Lower bounds from spin-reflection positivity for an 11-site piece of the triangular lattice in the attractive Hubbard model

The sites, with one orbital each, lie on a triangular grid:

 1   2   3   4
   5   6   7   8
     9
  10  11

The 18 nearest-neighbour bonds are 1–2–3–4, 5–6–7–8, 9–10–11, 1–5, 2–5, 2–6, 3–6, 3–7, 4–7, 4–8, 5–9, 6–9 and 9–11. The Hamiltonian is H = −Σ tᵢⱼhᵢⱼ + U Σ nᵢ↑nᵢ↓, where hᵢⱼ = Σσ (c†ᵢσ cⱼσ + h.c.) hops along a bond. The hopping tᵢⱼ is 0.5 on 6–7, and 1 on the other bonds, with U = −1.

E(N) is the lowest energy of this finite lattice model with N electrons. We certify E(4) and its even neighbours.

Bounds are rounded outwards (lower ones down, upper ones up), unless marked ≈. Differences and percentages come from the printed numbers.

Every multiplet of 4 electrons has a state with two of each spin. Its amplitudes form a 55×55 matrix W, indexed by the up and down occupations a and b. H acts as L(W) = TW + WT + D∘W, where T is the one-body operator for two spinless fermions, ∘ multiplies entries and D(a, b) = −a·b. So D is minus a Gram matrix.

Replacing a Hermitian W by |W| can't raise that term and changes no other, so some lowest state has W₀ ⪰ 0 (Lieb). If W ≻ 0 and L(W) ⪰ eW, then E(4) tr(W₀W) = tr(W₀L(W)) ≥ e tr(W₀W). This matrix form of Barta's bound needs only 55×55 factorizations for 3,025 amplitudes. The one-electron levels are −3.5607, −2.4336, −1.7888, −0.4568, −0.0142, 0.8691, 1 (twice), 1.5919, 1.8360 and 1.9571. W = 1 has L(W) = 2T − 2, so the lowest two give e ≈ 2×(−5.9943) − 2 = −13.9886. The best determinant found gives −12.41591 and a converged Lanczos vector −12.46396. Errors below are measured from the latter, as shares of the correlation energy between the two, 0.04805.

The matrix exp(−βT) is a number-projected BCS state, and multiplying its entries by exp(−gD), a Gutzwiller factor, keeps it positive. With tr W² = 1 and δ = 10⁻⁷ added to the diagonal, the largest e and the Rayleigh quotient bracket E(4) (a dash is below −100):

β | g = 0 | g = 0.05 | g = 0.1 | g = 0.2 | g = 0.3
0.3 | [−12.96, −8.5] | [−12.98, −8.3] | [−13.01, −8.1] | [−13.06, −7.7] | [−13.11, −7.2]
0.5 | [−12.71, −10.8] | [−12.73, −10.7] | [−12.76, −10.5] | [−12.80, −10.1] | [−12.85, −9.7]
0.7 | [−12.92, −11.71] | [−12.61, −11.65] | [−12.63, −11.57] | [−12.67, −11.3] | [−12.72, −11.0]
1.5 | [–, −12.30] | [−31, −12.32] | [−14.5, −12.32] | [−12.530, −12.29] | [−12.57, −12.19]
3 | [–, −12.405] | [−42, −12.430] | [−31, −12.444] | [−35, −12.432] | [−40, −12.36]
10 | [–, −12.409] | [−75, −12.436] | [−62, −12.450] | [−83, −12.442] | [–, −12.378]

The best lower bound here, at β = 1.5 and g = 0.2, errs by 137%, and the best upper bound, at β = 10 and g = 0.1, by 29%. The latter state's own lower bound is worse than that of W = 1. Lanczos vectors grown from W = 1 needn't be positive, so δ is tuned for their lower bounds.

steps | least eigenvalue of W | δ | E(4) ≥ | error | E(4) ≤ | error
4 | −0.04 | 0.1 | −12.72 | 533% | −11.586 | >1000%
8 | −0.02 | 0.1 | −12.62 | 325% | −12.412 | 108%
12 | −3×10⁻⁴ | 0.003 | −12.57 | 221% | −12.46298 | 2.0%
16 | −10⁻⁴ | 0.003 | −12.496 | 67% | −12.46390 | 0.12%

After 51 Lanczos steps, W's eigenvalues begin 0.995, 0.064, 0.040, 0.036 and 0.029. With δ = 10⁻⁷ it proves −12.46397 ≤ E(4) ≤ −12.46396, in 0.02 s. Other sectors go the same way.

N | size of W | free electrons | E(N) ≥ | E(N) ≤ | E(N) − E(N − 2)
2 | 11 | −7.1214 | −7.2802 | −7.2801 | –
4 | 55 | −11.9886 | −12.4640 | −12.4639 | [−5.1839, −5.1837]
6 | 165 | −15.5662 | −16.5057 | −16.5056 | [−4.0418, −4.0416]
8 | 330 | −16.4798 | −18.1215 | −18.1214 | [−1.6159, −1.6157]

So at N = 4 the next pair costs 1.1419 to 1.1423 more than the last, against 1.2896 for free electrons.